An image state outside a dielectric

The image charge is 0.25, and its plane lies β = 4 behind the wall, so v = 0.0625/(z + 4). In atomic units H = −½ d²/dz² + V on the continuum z > 0, with a hard wall at 0 and V = −v. Enclose E, the lowest level.

Bounds are rounded outwards (lower ones down, upper ones up), and coefficients so as to lower each tangent and raise the parabola. Gaps and percentages come from the printed numbers.

Near 0, v ≈ 1/64 − (1/256)z, and far out v ≈ 0.0625/z − 0.25/z². Since V ≥ −0.0625/z, the Coulomb level with no nodes, n = 1, gives E ≥ −0.0625²/(2·1²) = −1/512. V is convex in 1/z, so it lies above its tangent at z = 22, −0.00037 − 0.04475/z. Hence E ≥ −0.00037 − 0.04475²/(2·1²) ≥ −0.001372. V is concave in z², so it lies below the parabola −0.001938 + 0.000000329z² that touches at z = 43. Its frequency is ω = √0.000000658, so E ≤ −0.001938 + 1.5ω ≤ −0.000721.

The positive function ψ = z (z + 5.5)^(0.264) exp(−0.0496z) has
  Hψ/ψ = V − 0.00123008 + 0.0016/z + 0.0610944/(z + 5.5) + 0.097152/(z + 5.5)².
Interval arithmetic shows that this exceeds −0.00124 everywhere, so by Barta's theorem E does too.
Some values, each from the unrounded v:
z | z·v | V | tangent | parabola | Hψ/ψ
1 | 0.0125 | −0.0125 | −0.0451 | −0.00194 | −4.31e-4
3 | 0.0268 | −0.00893 | −0.0153 | −0.00194 | −0.00109
9 | 0.0433 | −0.00481 | −0.00534 | −0.00191 | −0.00118
20 | 0.0521 | −0.00260 | −0.00261 | −0.00181 | −0.00121
30 | 0.0551 | −0.00184 | −0.00186 | −0.00164 | −0.00122
50 | 0.0579 | −0.00116 | −0.00127 | −0.00112 | −0.00122
90 | 0.0598 | −6.65e-4 | −8.67e-4 | 7.27e-4 | −0.00123
200 | 0.0613 | −3.06e-4 | −5.94e-4 | 0.0112 | −0.00123

Temple's E ≥ ⟨H⟩ − variance/(ρ − ⟨H⟩) needs a floor ρ under all but one level. The tangent at z = 70, with n = 2, gives −0.0000457 − 0.05593²/(2·2²) ≥ −0.0004368. That is used as ρ. The trial φ = z (1 + 0.069z)exp(−0.069z) has Hφ = z (0.0071415 − 0.0001642545z)exp(−0.069z) + Vφ, so ⟨H⟩ ≈ 0.0010202 − 0.0022165 = −0.0011963, the first term being kinetic, with variance 6.70e-8. Subtracting 6.70e-8/7.60e-4 gives E ≥ −0.001285.

Lehmann's and Ritz's bounds from z (1 + αz)exp(−αz), with a geometric sequence of α chosen afresh in each row. The moments (uncertified) are Ritz's, and the variance is that of the mixture with the highest Temple bound. Gaps are relative to the binding at the best upper bound.
functions | first α | ratio | ⟨z⟩ | ⟨v⟩ | variance | lower | upper | gap/binding | seconds, given the α
1 | 0.069 | – | 31.1 | 0.00222 | 6.7e-8 | −0.001285 | −0.001196 | 0.073 | 0.006
2 | 0.064 | 3 | 32.9 | 0.00214 | 5.3e-9 | −0.0012164 | −0.0012094 | 0.0058 | 0.008
3 | 0.055 | 2 | 35.2 | 0.00206 | 1.5e-9 | −0.0012149 | −0.0012133 | 0.0013 | 0.009
5 | 0.03 | 2 | 34.9 | 0.00207 | 1.6e-10 | −0.00121359 | −0.00121347 | 9.9e-5 | 0.01
8 | 0.05 | 1.3 | 34.9 | 0.00206 | 3.2e-12 | −0.0012135495 | −0.0012135455 | 3.3e-6 | 0.02
12 | 0.04 | 1.3 | 34.9 | 0.00206 | 1.7e-15 | −0.0012135455742 | −0.0012135455726 | 1.3e-9 | 0.02

So −0.0012135455742 ≤ E ≤ −0.0012135455726. Half of the variance comes from z < 6.0 with one function, and from z < 74 with 12. Relative to the binding energy, the earlier lower bounds fall short of the best upper one by 61% (Coulomb), 13% (tangent) and 2.2% (Barta). The state is bound by about 33.0 meV, 1.8 nm above the wall on average.

Varying β:
β | tangent | parabola | lower | upper
1.4 | −0.001681 | −0.000806 | −0.0015508 | −0.0015506
2.8 | −0.001493 | −0.000756 | −0.0013390 | −0.0013389
4 | −0.001372 | −0.000721 | −0.0012136 | −0.0012135
5.6 | −0.001245 | −0.000679 | −0.0010893 | −0.0010892
11.2 | −0.000963 | −0.000572 | −0.0008307 | −0.0008306